A sum of squares for two coupled anharmonic coordinates

(a) A particle in two dimensions has H = −∇² + V with V = 9x⁴ + 2y⁴ − x²/2 + 9xy (ħ²/2m = 1). E₀ is its lowest energy. Enclose E₀ between a sum of squares and a Gaussian.
(b) As in (a), with V = 9x⁴ + 4y⁴ − x²/2 + 9xy.
(c) As in (a), with V = 9x⁴ + 9y⁴ − x²/2 + 9xy.

Bounds are rounded outwards (lower ones down, upper ones up). Gaps and percentages come from the rounded numbers as printed.

(a) For any real vector field W, H = ΣAᵢ†Aᵢ + U with Aᵢ = ∂ᵢ + Wᵢ and U = V + div W − |W|². So E₀ ≥ min U.

W = (x, y) has div W = 2 and |W|² = x² + y², so
  U = 9x⁴ + 2y⁴ − 3x²/2 + 9xy − y² + 2
    = 9(x² − 5y²/18 − 5/36)² + (47/36)(y² − 97/94)² + 5(xy + 7/10)² + (x + y)² − 1893/940
and E₀ ≥ −1893/940 > −2.02.

W = (7x/3 + 4y/3, 4x/3 + y) has div W = 10/3 and |W|² = 65x²/9 + 80xy/9 + 25y²/9, so
  U = 9x⁴ + 2y⁴ − 139x²/18 + xy/9 − 25y²/9 + 10/3
    = 9(x² − y²/36 − 139/324)² + (287/144)(y² − 277/369)² + (1/2)(xy + 1/9)² + 3637/6642
and E₀ ≥ 3637/6642 > 0.54.

Upper bound. Let ψ² be Gaussian with covariance C = [[α, κ], [κ, β]] and mean 0, so that its kinetic energy is tr C⁻¹/4. Here ⟨V⟩ = 27α² + 6β² − α/2 + 9κ. With α = 1/6, β = 1/3 and κ = −1/12, E₀ ≤ (12/7 + 6/7) + (3/4 + 2/3 − 1/12 − 3/4) = 265/84 < 3.16.

So 0.54 ≤ E₀ ≤ 3.16, a gap of 48% of the zero-point energy (5.49). Numerically (uncertified) E₀ ≈ 2.916. On the same scale the lower bounds −2.02 and 0.54 miss it by 90% and 43%, and the upper by 4.4%.

(b) W = (x, y) has div W = 2 and |W|² = x² + y², so
  U = 9x⁴ + 4y⁴ − 3x²/2 + 9xy − y² + 2
    = 9(x² − y²/6 − 1/4)² + (15/4)(y² − 19/30)² + 3(xy + 1/2)² + 3(x + y)² − 49/60
and E₀ ≥ −49/60 > −0.82.

W = (2x + 4y/3, 4x/3 + 4y/3) has div W = 10/3 and |W|² = 52x²/9 + 80xy/9 + 32y²/9, so
  U = 9x⁴ + 4y⁴ − 113x²/18 + xy/9 − 32y²/9 + 10/3
    = 9(x² − y²/18 − 113/324)² + (143/36)(y² − 115/234)² + (xy + 1/18)² + 5375/4212
and E₀ ≥ 5375/4212 > 1.27.

Upper bound. Here ⟨V⟩ = 27α² + 12β² − α/2 + 9κ. With α = 1/5, β = 3/10 and κ = −1/10, E₀ ≤ (3/2 + 1) + (27/25 + 27/25 − 1/10 − 9/10) = 183/50 = 3.66.

So 1.27 ≤ E₀ ≤ 3.66, a gap of 45% of the zero-point energy (5.28). Numerically (uncertified) E₀ ≈ 3.437. On the same scale the lower bounds −0.82 and 1.27 miss it by 81% and 41%, and the upper by 4.2%.

(c) W = (x, y) has div W = 2 and |W|² = x² + y², so
  U = 9x⁴ + 9y⁴ − 3x²/2 + 9xy − y² + 2
    = 9(x² − y²/9 − 11/36)² + (80/9)(y² − 101/320)² + 2(xy + 1/4)² + 4(x + y)² + 191/1280
and E₀ ≥ 191/1280 > 0.14.

W = (2x + y, x + 2y) has div W = 4 and |W|² = 5x² + 8xy + 5y², so
  U = 9x⁴ + 9y⁴ − 11x²/2 + xy − 5y² + 4
    = 9(x² − 1/3)² + 9(y² − 11/36)² + (1/2)(x + y)² + 311/144
and E₀ ≥ 311/144 > 2.15.

Upper bound. Here ⟨V⟩ = 27α² + 27β² − α/2 + 9κ. With α = 1/6, β = 1/6 and κ = −1/30, E₀ ≤ (25/16 + 25/16) + (3/4 + 3/4 − 1/12 − 3/10) = 509/120 < 4.25.

So 2.15 ≤ E₀ ≤ 4.25, a gap of 39% of the zero-point energy (5.34). Numerically (uncertified) E₀ ≈ 4.089. On the same scale the lower bounds 0.14 and 2.15 miss it by 74% and 36%, and the upper by 3.0%.